27 spin-polarized electrons in a two-dimensional parabolic dot

N = 27 spin-polarized electrons have H = Σ½(pᵢ² + rᵢ²) + ΣV(rᵢⱼ) on ℝ², in oscillator units, with V = 1/r for each of 351 pair distances r. The ratio of the oscillator length to the effective Bohr radius is thus 1. E is the ground-state energy.

Bounds are rounded outwards (lower ones down, upper ones up), and the constants in the tangent bound in the safe direction. Gaps come from the printed numbers.

Filling shells gives 1 × 1 + 2 × 2 + 3 × 3 + 4 × 4 + 5 × 5 + 6 × 6 + 6 × 7 = 133 for V = 0, of which 132 is internal. Keeping fractions x of the internal kinetic energy and y of the trap leaves 132√(xy).

Tangent: convexity in r² gives 1/r ≥ 3/(2 × 3.8) − r²/(2 × 3.8³). Over 351 pairs that uses 27 × 1/3.8³ ≤ 0.49206 of the trap, so E ≥ 1 + 132√0.50794 + 526.5/3.8, at least 233.62.

Pairs: give them 0.02 of the kinetic energy and 0.52 of the trap, as 0.04p²/27 + 0.52r²/54 + 1/r each. Its levels are certified to be at least 0.4087 in odd states. So E ≥ 1 + 132√(0.98 × 0.48) + 351 × 0.4087 ≥ 234.98. Giving them everything, as Hall and Post do, yields 201.87.

Onsager: centre a countercharge 27 on the centre of mass, ρ = 0, with surface density ∝ √(4.9² − ρ²). In the plane its potential is at least 20.25π(1 − ρ²/48.02)/4.9, and its self-energy is 218.7π/4.9. Spreading each electron on a sphere of radius 4.9/√81 costs at most √81/4.9. As field energy is positive, ΣV + 0.54074 × ½Σρᵢ² ≥ 1 × (210.326 − 49.592) up to rounding, so E ≥ 1 + 132√0.45926 + 160.734, at least 251.18.

From above, average the C(7, 6) determinants of least quanta at internal frequency Ω. By relative quanta q, with 1/r in units of √(πΩ/2):
q | pairs | ⟨1/r⟩ | product
1 | 23121/256 | 1/2 | 45.158
3 | 25551/256 | 3/8 | 37.428
5 | 10197/128 | 5/16 | 24.895
7 | 6471/128 | 35/128 | 13.824
9 | 6165/256 | 63/256 | 5.926
11 | 1683/256 | 231/1024 | 1.483
The sum is 128.714, so the energy is 1 + 66(Ω + 1/Ω) + 161.319√Ω, and Ω = 0.63 gives E ≤ 275.39.

Relative to the shift 275.39 − 133, the gaps are 29% for the tangent, 28% for pairs and 17% for Onsager, so 251.18 ≤ E ≤ 275.39.

For other N:
N | free | tangent point | tangent bound | radius | Onsager | Ω | upper
13 | 45 | 3.1 | 71.77 | 4.15 | 72.26 | 0.69 | 81.62
26 | 126 | 3.75 | 220.00 | 4.85 | 235.75 | 0.63 | 258.85
28 | 140 | 3.8 | 247.48 | 4.9 | 266.94 | 0.62 | 292.23
54 | 375 | 4.6 | 717.18 | 5.85 | 813.98 | 0.57 | 871.95